Building the Kantorovich potential of five atoms on 13 sites of a triangular lattice

A finite lattice model has five atoms, at most one per site. Along two unit vectors at 60°, the sites are A (3,0), B (3,1), C (2,2), D (3,2), E (1,3), F (2,3), G (3,3), H (1,4), J (2,4), K (3,4), L (0,5), M (1,5), P (2,5):

   A
    B
   C D
  E F G
   H J K
  L M P

The soft-core pair energy 200/(1 + r⁶/8) is rounded to w = 178, 46, 22, 5, 2, 1, 1, 0, 0, 0 at squared distances r² = 1, 3, 4, 7, 9, 12, 13, 16, 19, 21. The mean occupations are ρ = A 0.2, B 0.5, C 0.6, D 0.6, E 0.6, F 0.4, G 0.2, H 0.2, J 0.2, K 0.4, L 0.2, M 0.3, P 0.6. A plan is a mixture of configurations (lists of occupied sites) with these means, and V is the least mean repulsion of any plan. No quantum state with these occupations has less.

The pair energies are
    B   C   D   E   F   G   H   J   K   L   M   P
A 178  46  22   5   5   2   1   1   0   0   0   0
B     178 178  22  46  22   5   5   2   1   1   1
C         178 178 178  46  46  22   5   5   5   2
D              46 178 178  22  46  22   2   5   5
E                 178  22 178  46   5  46  22   5
F                     178 178 178  46  22  46  22
G                          46 178 178   5  22  46
H                             178  22 178 178  46
J                                 178  46 178 178
K                                       5  46 178
L                                         178  22
M                                             178

Given any potential u on the sites, call a configuration's repulsion minus its sum of u its net energy. If c is the lowest of the 1287 net energies, averaging gives V ≥ c + Σ u_i ρ_i. Start from the Fermi–Amaldi potential, 4/5 of Σ_{j≠i} w_ij ρ_j, rounded: u = A 108, B 231, C 329, D 290, E 230, F 401, G 305, H 313, J 363, K 189, L 124, M 220, P 160. The lowest is ACGHP, with c = 281 − 108 − 329 − 305 − 313 − 160 = −934, so V ≥ −934 + 1265.5 = 331.5.

If every lowest configuration has at most k atoms in a set S, but ρ(S) > k, raising u on S by δ gains δ(ρ(S) − k), until a fuller configuration ties. Each step scans many sets for an S with a large gain. It lists the configurations that are lowest, then one that ties with them soonest and its present net energy.
1. S = CDEF has ρ = 2.2 but gets 1 from ACGHP. ACFKM has 2 there, at 377 − 108 − 329 − 401 − 189 − 220 = −870, so δ = 64. Now u = (108, 231, 393, 354, 294, 465, 305, 313, 363, 189, 124, 220, 160), c = −998, V ≥ 408.3.
2. S = CDEFGJKP has ρ = 3.6 but gets 3 from ACFKM, ACGHP. CDEKM has 4 there, at 512 − 393 − 354 − 294 − 189 − 220 = −938, so δ = 60. Now u = (108, 231, 453, 414, 354, 525, 365, 313, 423, 249, 124, 220, 220), c = −1178, V ≥ 444.3.
3. S = BCDFP has ρ = 2.7 but gets 2 from ACFKM, ACGHP, CDEKM. CFGLP has 3 there, at 526 − 453 − 525 − 365 − 124 − 220 = −1161, so δ = 17. Now u = (108, 248, 470, 431, 354, 542, 365, 313, 423, 249, 124, 220, 237), c = −1212, V ≥ 456.2.
4. S = BDL has ρ = 1.3 but gets at most 1 from ACFKM, ACGHP, CDEKM, CFGLP. CDFLP has 2 there, at 614 − 470 − 431 − 542 − 124 − 237 = −1190, so δ = 22. Now u = (108, 270, 470, 453, 354, 542, 365, 313, 423, 249, 146, 220, 237), c = −1234, V ≥ 462.8.
5. S = BHMP has ρ = 1.6 but gets 1 from CDEKM, CDFLP, CFGLP. BEFGP has 2 there, at 542 − 270 − 354 − 542 − 365 − 237 = −1226, so δ = 8. Now u = (108, 278, 470, 453, 354, 542, 365, 321, 423, 249, 146, 228, 245), c = −1242, V ≥ 467.6.
6. S = ABCEKLP has ρ = 3.1 but gets 3 from BEFGP, CDEKM, CDFLP, CFGLP. ACFLP has 4 there, at 302 − 108 − 470 − 542 − 146 − 245 = −1209, so δ = 33. Now u = (141, 311, 503, 453, 387, 542, 365, 321, 423, 282, 179, 228, 278), c = −1341, V ≥ 470.9.
7. S = BD has ρ = 1.1 but gets at most 1 from ACFLP, BEFGP, CDEKM, CDFLP, CFGLP. BDEJP has 2 there, at 532 − 311 − 453 − 387 − 423 − 278 = −1320, so δ = 21. Now u = (141, 332, 503, 474, 387, 542, 365, 321, 423, 282, 179, 228, 278), c = −1362, V ≥ 473.
8. S = ABKL has ρ = 1.3 but gets 1 from BDEJP, BEFGP, CDEKM, CDFLP. ACDHK has 2 there, at 364 − 141 − 503 − 474 − 321 − 282 = −1357, so δ = 5. Now u = (146, 337, 503, 474, 387, 542, 365, 321, 423, 287, 184, 228, 278), c = −1367, V ≥ 474.5.
9. S = AMP has ρ = 1.1 but gets at most 1 from ACDHK, BCFLP, BDEJL, BDEJP, BEFGP, BEFKM, CDEKM, CDFLP. ADEFP has 2 there, at 466 − 146 − 474 − 387 − 542 − 278 = −1361, so δ = 6. Now u = (152, 337, 503, 474, 387, 542, 365, 321, 423, 287, 184, 234, 284), c = −1373, V ≥ 475.1.
10. S = AGJKLMP has ρ = 2.1 but gets 2 from ACDHK, ADEFP, BCFLP, BDEJP, BEFGP, BEFKM, CDEKM, CDFLP. ACDJL has 3 there, at 368 − 152 − 503 − 474 − 423 − 184 = −1368, so δ = 5. Now u = (157, 337, 503, 474, 387, 542, 370, 321, 428, 292, 189, 239, 289), c = −1383, V ≥ 475.6.
11. S = HMP has ρ = 1.1 but gets at most 1 from ACDHK, ACDJL, ADEFP, BCFLP, BDEJP, BEFGP, BEFKM, CDEKM, CDFLP. BCGHP has 2 there, at 438 − 337 − 503 − 370 − 321 − 289 = −1382, so δ = 1. Now u = (157, 337, 503, 474, 387, 542, 370, 322, 428, 292, 189, 240, 290), c = −1384, V ≥ 475.7.
12. S = AGJKLMP has ρ = 2.1 but gets 2 from ACDHK, ADEFP, BCFLP, BCGHP, BDEJP, BEFGP, BEFKM, CDEKM, CDFLP. ACDJL has 3 there, at 368 − 157 − 503 − 474 − 428 − 189 = −1383, so δ = 1. Now u = (158, 337, 503, 474, 387, 542, 371, 322, 429, 293, 190, 241, 291), c = −1386, V ≥ 475.8.

No set is short now, yet the lowest configurations still can't be mixed into ρ. Maximizing over all potentials at once, a linear program, gives u = (159, 337, 500, 474, 382, 539, 372, 317, 427, 323, 189, 242, 321), c = −1409 and V ≥ 475.9. Its lowest configurations do yield a plan, which attains that bound:
probability | configuration | repulsion | sum of u
0.2 | CDEKM | 178 + 178 + 5 + 5 + 46 + 22 + 5 + 5 + 22 + 46 = 512 | 1921
0.1 | ACDHK | 46 + 22 + 1 + 0 + 178 + 46 + 5 + 22 + 22 + 22 = 364 | 1773
0.1 | ADEJP | 22 + 5 + 1 + 0 + 46 + 46 + 5 + 46 + 5 + 178 = 354 | 1763
0.1 | BCFLP | 178 + 46 + 1 + 1 + 178 + 5 + 2 + 22 + 22 + 22 = 477 | 1886
0.1 | BCGHP | 178 + 22 + 5 + 1 + 46 + 46 + 2 + 46 + 46 + 46 = 438 | 1847
0.1 | BDEJP | 178 + 22 + 5 + 1 + 46 + 46 + 5 + 46 + 5 + 178 = 532 | 1941
0.1 | BEFGP | 22 + 46 + 22 + 1 + 178 + 22 + 5 + 178 + 22 + 46 = 542 | 1951
0.1 | BEFKM | 22 + 46 + 2 + 1 + 178 + 5 + 22 + 46 + 46 + 46 = 414 | 1823
0.1 | CDFLP | 178 + 178 + 5 + 2 + 178 + 2 + 5 + 22 + 22 + 22 = 614 | 2023
Hence V = 0.2·512 + 0.1·364 + 0.1·354 + 0.1·477 + 0.1·438 + 0.1·532 + 0.1·542 + 0.1·414 + 0.1·614 = 475.9, which is 314.89 below the mean field, Σ_{i<j} w_ij ρ_i ρ_j = 790.79. Relative to that 314.89, the gap was 46% initially, 6.3% after step 3, 1.6% after step 6, 0.25% after step 9 and 0.032% after step 12.